The fourth P° level of three bosons on a centre of charge 10, by projecting the repulsion

Three identical spinless bosons of unit mass and charge −1 move around a fixed charge Z = 10. In the continuum and in atomic units, H = Σᵢ(pᵢ²/2 − 10/rᵢ) + Σᵢ<ⱼ 1/rᵢⱼ. The sector P° has L = 1 and odd parity, with multiplets at E₁ ≤ E₂ ≤ …. Enclose E₄.

Bounds and ranges are rounded outwards (lower ends down, upper ends up), with the blocks' levels rounded down. The shares kept and each step's gap come from the printed numbers.

Without repulsion the orbitals lie at −50/n², and P° begins with 1s²2p at −112.5; 1s²3p at −105.556; 1s²4p at −103.125; 1s²5p at −102; 1s²6p at −101.389. So E₄ ≥ −102. As Z → ∞ the fourth level becomes 1s²5p. The hydrogenic Slater integrals of 1s²5p, in units of Z, are F⁰ = 5/8 for 1s²; F⁰ = 0.03949, G¹ = 0.002787 for 1s5p.

For a projector P on pair functions, Cauchy–Schwarz gives 1/r₁₂ ≥ P(P r₁₂ P)⁻¹P (Bazley). With a single function this replaces ⟨1/r₁₂⟩ by 1/⟨r₁₂⟩. At Z = 10 the three pairs of 1s²5p P° are:
pair | number | ⟨1/r₁₂⟩ | ⟨r₁₂⟩ | share kept
1s² S | 1 | F⁰ = 6.250 | 0.2188 | 73%
1s5p P° | 2 | F⁰ + G¹/3 = 0.4042 | 3.653 | 68%
Summed over pairs, that keeps 5.12 of a repulsion of 7.06.

Let P cover all pairs from 1s, 2p–5p, so that a boson outside this set feels no repulsion. Lower all omitted orbitals of each l to the first of them, written for instance ≥6p (Fox). This comparison Hamiltonian splits into blocks. The inner block, with all three in the set, has 44 states, starting at −103.803, −99.142, −97.504 and −96.729. The others have infinitely degenerate levels. Here are the lowest few, one for each symmetry of the core, which is named by its largest component:
1s² S + ≥6p: −95.398 − 50/36 ≥ −96.787
1s2p P° + ≥2s: −60.420 − 50/4 ≥ −72.920
The first undercuts −96.729, so E₄ ≥ −96.787.

Next we add hydrogenic shells or compact orbitals r^(l+j) exp(−20r), j = 0, 1, …, whose one-boson levels are also replaced by lower bounds. Compact (1,1) means one s and one p in all. At each step E₄ lies above the lesser of the two block columns, and below full CI in the same orbitals, all verified in interval arithmetic. Gaps are relative to 6.831, the best CI energy's rise above −102, and times leave out the integrals and the other moves.
step | added | states | inner block's fourth level | lowest other block | CI | gap | seconds | other moves tried, and their gaps
1 | 1s, 2p–5p | 44 | −96.729 | S + ≥6p at −96.787 | −94.300 | 36% | 0.02 | –
2 | compact (1,1) | 90 | −95.704 | S + ≥6p at −95.761 | −94.395 | 20% | 0.01 | 6p: 26%
3 | 6p | 144 | −95.710 | S + ≥7p at −95.393 | −95.045 | 9.7% | 0.02 | compact (2,2,1): 14%
4 | compact (2,2,1) | 273 | −95.450 | S + ≥7p at −95.140 | −95.114 | 4.9% | 0.05 | 7p: 9.6%
5 | compact (3,3,2,1) | 556 | −95.371 | S + ≥7p at −95.068 | −95.139 | 3.4% | 0.06 | 7p: 4.7%; 3d: 4.9%
6 | compact (5,4,3,2) | 1116 | −95.331 | S + ≥7p at −95.036 | −95.149 | 2.7% | 0.07 | 7p: 3.2%; 3d: 3.4%
7 | compact (7,6,5,4,3) | 3578 | −95.284 | S + ≥7p at −95.003 | −95.159 | 1.8% | 0.2 | 7p: 2.5%; 3d: 2.7%
8 | 7p | 4008 | −95.278 | S + ≥8p at −94.764 | −95.165 | 1.7% | 0.2 | 3d: 1.8%
9 | 8p | 4479 | −95.275 | S + ≥9p at −94.600 | −95.168 | 1.6% | 0.3 | 3d: 1.7%
10 | 9p | 4994 | −95.273 | S + ≥10p at −94.482 | −95.169 | 1.5% | 0.3 | 3d: 1.6%
Step 3 moves the limiting block's ≥6p to ≥7p, worth 50(1/36 − 1/49) = 0.368, and the bound, now set by the inner block, gains 0.051. Thus −95.273 ≤ E₄ ≤ −95.169, from step 10.

These diagnostics are uncertified, and use unrounded values. The last CI state's repulsion of 6.57 comes mainly from the pair symmetries below. The fourth column is the share that the projection misses in each step's own CI state. The last is how far the fourth inner level, whichever state that then is, falls if this symmetry's repulsion is dropped.
symmetry | pairs | repulsion | missed at steps 1–10 | fall
S | 1.00 | 5.94 | 26%, 6.5%, 6.5%, 3.2%, 2.3%, 1.8%, 1.2%, 1.2%, 1.2%, 1.2% | 6.02
P° | 2.00 | 0.636 | 41%, 26%, 6.0%, 2.9%, 1.5%, 1.0%, 0.57%, 0.50%, 0.48%, 0.46% | 0.708
In all 0.077 is missed, 96% of it in S pairs, against a last gap of 0.104. Traces aside, the CI state (in brackets, the inner block's) has 2.000 (2.000) s and 1.000 (1.000) p bosons, and in unscreened orbitals it includes 47% (57%) 1s²5p, 40% (30%) 1s²6p, 7.9% (7.7%) 1s²4p and 1.7% (1.5%) 1s²3p.

The P° continuum starts at the lowest S level of two bosons, which a separate calculation puts in [−93.91, −93.90]. So E₄ is bound by 1.25 to 1.38. Step 10's other eigenvalues put E₁ in [−101.903, −101.794], E₂ in [−97.532, −97.424] and E₃ in [−95.990, −95.883]. With the inner block's next level in place of its fourth, the lower bound on E₅ first clears −95.169 at step 4, with −95.140, and reaches −94.882 at step 10, which proves E₅ − E₄ ≥ 0.287.

Beyond first order, Δ = E₄ + (51/50)Z² − 0.70584Z lies in [−0.332, −0.227]. Projection and CI at other charges give:
Z = 6 (1s, 2p–8p + 25 compact): E₄ in [−32.767, −32.722], Δ in [−0.283, −0.237]
Z = 18 (1s, 2p–9p + 25 compact): E₄ in [−318.207, −317.986], Δ in [−0.433, −0.211]